Which solvable potential comes closest to the field of a Gaussian charge?

In the continuum in three dimensions, H = −½∇² + V(r) in atomic units, with V(r) = −erf(0.25r)/r. With n radial nodes, bound the levels (n = 0, ℓ = 3), (n = 2, ℓ = 1), (n = 0, ℓ = 4) and (n = 3, ℓ = 0) by pointwise comparison with solvable potentials. Errors, in brackets, are relative to the binding energy.

Bounds are rounded outwards (lower ones down, upper ones up). Errors and the gap come from the printed numbers.

Let U be V plus the centrifugal term. If U − W ≥ c everywhere, min–max puts each level above c plus W's level, and U − W ≤ c puts it below. Each c is proved in interval arithmetic, for rounded parameters. Only some of the forms tried are listed. On each side the last is the best, leaving aside any that barely improves on a simpler one. Errors are measured from the middle of the node count's interval.

For n = 0, ℓ = 3, U = −erf(0.25r)/r + 6/r², and a validated node count gives −0.0311573 < E < −0.0311572.
- The Coulomb form, W = ½[s(s − 1)/r² − b/r], has the level ½[−b²/(2n + 2s)²]. With s = 4 and b = 2: W = 6/r² − 1/r and U − W ≥ 0, tightest at r = ∞. Adding ½[−(2/8)²] ≈ −0.0312500 gives E ≥ −0.031250 (0.30%).
- From below, the search found no gain from moving s away from 4 in the Coulomb form.
- The oscillator form, W = ½[s(s − 1)/r² + b²r²], has the level ½[b(4n + 2s + 1)]. With s = 4 and b = 0.011: W = 6/r² + 0.0000605r² and U − W ≤ −0.07419, tightest at r ≈ 20. Adding ½[0.011·9] ≈ 0.04950 gives E ≤ −0.0246 (21%).
- Kratzer, with s = 4.36 and b = 2.32: W = 7.3248/r² − 1.16/r and U − W ≤ 0.004831, tightest at r ≈ 17. Adding ½[−(2.32/8.72)²] ≈ −0.035393 gives E ≤ −0.03056 (1.9%).
The gap is 2.2%. This is how far the two best curves lie from U:
r | 8.1 | 12 | 17 | 24 | 32
probability inside r | 2% | 15% | 47% | 84% | 98%
Coulomb, below | 0.00052 | 2×10⁻⁶ | 1×10⁻¹⁰ | under 10⁻¹² | under 10⁻¹²
Kratzer, above | 0.00475 | 0.00070 | 3×10⁻⁶ | 0.00046 | 0.00112

For n = 2, ℓ = 1, U = −erf(0.25r)/r + 1/r², and a validated node count gives −0.02690 < E < −0.02689.
- Coulomb, with s = 2 and b = 2: W = 1/r² − 1/r and U − W ≥ 0, tightest at r = ∞. Adding ½[−(2/8)²] ≈ −0.03125 gives E ≥ −0.0313 (16%).
- The Pöschl–Teller form, W = ½[α²s(s − 1)/sinh²(αr) − α²b(b + 1) sech²(αr)], has the level ½[−α²(b − s − 2n)²] if b > s + 2n. With α = 0.083, s = 1.56 and b = 6.39: W = 0.0030091152/sinh²(0.083r) − 0.16265652345 sech²(0.083r) and U − W ≥ −0.02869, tightest at r ≈ 3.9 and 26. Adding ½[−(0.083·0.83)²] ≈ −0.00237 gives E ≥ −0.0311 (16%).
- Oscillator, with s = 2 and b = 0.00365: W = 1/r² + 0.00000666125r² and U − W ≤ −0.03555, tightest at r ≈ 42. Adding ½[0.00365·13] ≈ 0.02373 gives E ≤ −0.0118 (56%).
- Pöschl–Teller, with α = 0.026, s = 2 and b = 12.6: W = 0.000676/sinh²(0.026r) − 0.05791968 sech²(0.026r) and U − W ≤ 0.00012, tightest at r ≈ 30 and ∞. Adding ½[−(0.026·6.6)²] ≈ −0.01472 gives E ≤ −0.0146 (46%).
- Kratzer, with s = 2.65 and b = 2.2: W = 2.18625/r² − 1.1/r and U − W ≤ 0.00211, tightest at r ≈ 24. Adding ½[−(2.2/9.3)²] ≈ −0.02798 gives E ≤ −0.0258 (4.1%).

For n = 0, ℓ = 4, U = −erf(0.25r)/r + 10/r², and a validated node count gives −0.01999835 < E < −0.01999834.
- Pöschl–Teller, with α = 0.039, s = 3.32 and b = 5.94: W = 0.0058576752/sinh²(0.039r) − 0.0313505478 sech²(0.039r) and U − W ≥ −0.014965, tightest at r ≈ 17 and 33. Adding ½[−(0.039·2.62)²] ≈ −0.005220 gives E ≥ −0.02019 (0.96%).
- Coulomb, with s = 5 and b = 2: W = 10/r² − 1/r and U − W ≥ 0, tightest at r = ∞. Adding ½[−(2/10)²] ≈ −0.02000000 gives E ≥ −0.0200000 (0.0083%).
- Oscillator, with s = 5 and b = 0.00611: W = 10/r² + 0.00001866605r² and U − W ≤ −0.05013, tightest at r ≈ 30. Adding ½[0.00611·11] ≈ 0.03361 gives E ≤ −0.0165 (17%).
- Pöschl–Teller, with α = 0.029, s = 5 and b = 11.5: W = 0.00841/sinh²(0.029r) − 0.060446875 sech²(0.029r) and U − W ≤ 0.00003, tightest at r ≈ 28 and ∞. Adding ½[−(0.029·6.5)²] ≈ −0.01777 gives E ≤ −0.0177 (11%).
- Kratzer, with s = 5.26 and b = 2.19: W = 11.2038/r² − 1.095/r and U − W ≤ 0.001875, tightest at r ≈ 25. Adding ½[−(2.19/10.52)²] ≈ −0.021668 gives E ≤ −0.01979 (1.0%).

For n = 3, ℓ = 0, U = −erf(0.25r)/r, and a validated node count gives −0.02281 < E < −0.02280.
- Coulomb, with s = 1 and b = 2: W = −1/r and U − W ≥ 0, tightest at r = ∞. Adding ½[−(2/8)²] ≈ −0.03125 gives E ≥ −0.0313 (37%).
- Pöschl–Teller, with α = 0.084, s = 0.87 and b = 7.5: W = −0.0003990168/sinh²(0.084r) − 0.22491 sech²(0.084r) and U − W ≥ −0.02771, tightest at r ≈ 2.0 and 28. Adding ½[−(0.084·0.63)²] ≈ −0.00140 gives E ≥ −0.0292 (28%).
- Oscillator, with s = 1 and b = 0.0024: W = 0.00000288r² and U − W ≤ −0.02688, tightest at r ≈ 56. Adding ½[0.0024·15] ≈ 0.01800 gives E ≤ −0.0088 (61%).
- Pöschl–Teller, with α = 0.02, s = 1 and b = 14.5: W = −0.04495 sech²(0.02r) and U − W ≤ 0.00017, tightest at r ≈ 38 and ∞. Adding ½[−(0.02·7.5)²] ≈ −0.01125 gives E ≤ −0.0110 (52%).
- Kratzer, with s = 2.07 and b = 2.13: W = 1.10745/r² − 1.065/r and U − W ≤ 0.00096, tightest at r ≈ 34. Adding ½[−(2.13/10.14)²] ≈ −0.02206 gives E ≤ −0.0211 (7.5%).

By these comparisons, the step from (n = 0, ℓ = 3) up to (n = 2, ℓ = 1) is between −0.0006 and 0.0055, which leaves their order open.